The ground-state spin of Fe₄Mn₄ as a pair of butterflies linked at the wing tips

Sites 1, 2, 5, 6 are Fe³⁺ (s = 5/2); sites 3, 4, 7, 8 are Mn²⁺ (s = 5/2). H = Σ J Sᵢ·Sⱼ over 12 bonds (model values, cm⁻¹):
J = 30 on 1–2, 5–6
J = 20 on 1–3, 1–4, 2–3, 2–4, 5–7, 5–8, 6–7, 6–8
J = 4 on 3–7, 4–8
Without diagonalizing, which total spin from 0 to 20 has the least energy E(S)? M is the total Sᶻ.

Bounds are rounded outwards (lower ones down, upper ones up) unless marked “about”. Differences and the percentage come from the printed bounds.

Lieb–Mattis fails on the loop 1–2–3–1, with its 3 antiferromagnetic bonds. A best collinear state turns 3, 4, 5, 6 down and frustrates 1–2, 5–6, for an energy −1425 + 2×375 = −675 and |M| = 0.

S(A) sums the spins on the sites A, and a ⊗ b → c gives the sizes of two spins and of their sum. In a coupled state Sᵢ acts as gᵢS(A) (projection theorem), with g = 1 at first. Joining A to B adds the energy K times the product S(A)·S(B), where K = Σ J gᵢgⱼ over the bonds between them:
  Align S(3,4) to 5: g = 1/2.
  Align S(7,8) to 5: g = 1/2.
  S₅ with S₆, 5/2 ⊗ 5/2 → 3: product (12 − 8.75 − 8.75)/2 = −2.75, K = 30, energy −82.5; g scales by 1/2 and 1/2.
  S(5,6) with S(7,8), 3 ⊗ 5 → 2: product (6 − 12 − 30)/2 = −18, K = 4×20×(1/2)×(1/2) = 20, energy −360; g scales by (12 − 18)/6 = −1 and 2.
  S₁ with S₂, 5/2 ⊗ 5/2 → 3: product (12 − 8.75 − 8.75)/2 = −2.75, K = 30, energy −82.5; g scales by 1/2 and 1/2.
  S(3,4) with S(5,6,7,8), 5 ⊗ 2 → 3: product (12 − 30 − 6)/2 = −12, K = 2×4×(1/2) = 4, energy −48; g scales by (30 − 12)/12 = 3/2 and −1/2.
  S(1,2) with S(3…8), 3 ⊗ 3 → 0: product (0 − 12 − 12)/2 = −12, K = 4×20×(1/2)×(3/4) = 30, energy −360.
So min E ≤ −2×82.5 − 2×360 − 48 = −933, with S = 0. A matrix-product state certifies E(0) ≤ −934.47. Any sector with a lower bound above that is out.

Split H − 96.5M into solvable pieces, whose minima add up to a lower bound. M′ is a piece's own M:
  4 S₃·S₇ − 16M′ is least at 5/2 ⊗ 5/2 → 3: 4×(−2.75) − 16×3 = −59; likewise S₄·S₈
  5 S₁·S(3,4) − 21.5M′ is least at 5/2 ⊗ 5 → 7/2: 5×(−11.5) − 21.5×(7/2) = −132.75; likewise S₂·S(3,4), S₅·S(7,8) and S₆·S(7,8)
  7.5 S(1,2,3)² − 37.5M′ is least at spin 3/2: 7.5×3.75 − 37.5×(3/2) = −28.125; likewise S(1,2,4)², S(5,6,7)² and S(5,6,8)²
Bonds in several pieces get their full J: 2×15 = 30 on 1–2; 15 + 5 = 20 on 1–3 (and bonds equivalent by symmetry). The pieces' fields total 2×37.5 + 21.5 = 96.5 on 1, 2, 5, 6; 37.5 + 2×21.5 + 16 = 96.5 on 3, 4, 7, 8. Subtract the squares' s(s+1) terms, 787.5. The sum is −2×59 − 4×132.75 − 4×28.125 − 787.5 = −1549, so at M = S, E(S) ≥ −1549 + 96.5S. That reaches −934.47 at S ≈ 6.37, and excludes S ≥ 7.

A moment bound minimizes ⟨H⟩ requiring only ⟨O†O⟩ ≥ 0 for spin polynomials O of a given degree (at degree 3, scalars and vectors on connected sites), and that S² acts as S(S+1) in the moments used. Optimality adds two facts about a sector's lowest state: ⟨[H, Sᵢ·Sⱼ×Sₖ]⟩ = 0, and ⟨[O, [H, O]]⟩ ≥ 0 for O = Σ c Sᵢ·Sⱼ. Certified bounds on E(S) (costs are for S = 0), with a dash where one wasn't run:
S | multiplets | degree 1 (7 moments, <0.1 s) ≥ | degree 2 (67, <0.1 s) ≥ | + optimality (67, 0.1 s) ≥ | + degree 3 (227, 0.3 s) ≥ | trial ≤
0 | 2666 | −1061.67 | −939.44 | −939.37 | −938.58 | −934.47
1 | 7700 | −1053.49 | −933.29 | −933.01 | −931.47 | −928.21
2 | 11,900 | −1037.13 | −920.13 | – | – | –
3 | 14,875 | −1012.58 | −900.09 | – | – | –
4 | 16,429 | −979.85 | −872.61 | – | – | –
5 | 16,576 | −938.94 | −836.48 | – | – | –
6 | 15,520 | −889.85 | – | – | – | –
The spins not listed are already excluded.

Degree 1 removes S = 6; degree 2 removes S = 1 to 5. E(0) is enclosed to 4.11 cm⁻¹ (0.44% of 934.47). So the ground state has S = 0, as the collinear state suggests. The lowest level of another spin lies between −931.47 + 934.47 = 3 and −928.21 + 938.58 = 10.37 cm⁻¹ higher. In H − hM, no higher spin crosses before h = 3 cm⁻¹, about 3.2 T at g = 2 (0.9337 cm⁻¹ per tesla).

Uncertified, symmetrized ⟨Sᵢ·Sⱼ⟩ at S = 0 in the last relaxation (trial state in brackets), for one bond of each symmetry class: −1.44 (−2.75) on 1–2, −5.03 (−4.49) on 1–3, −6.05 (−6.35) on 3–7.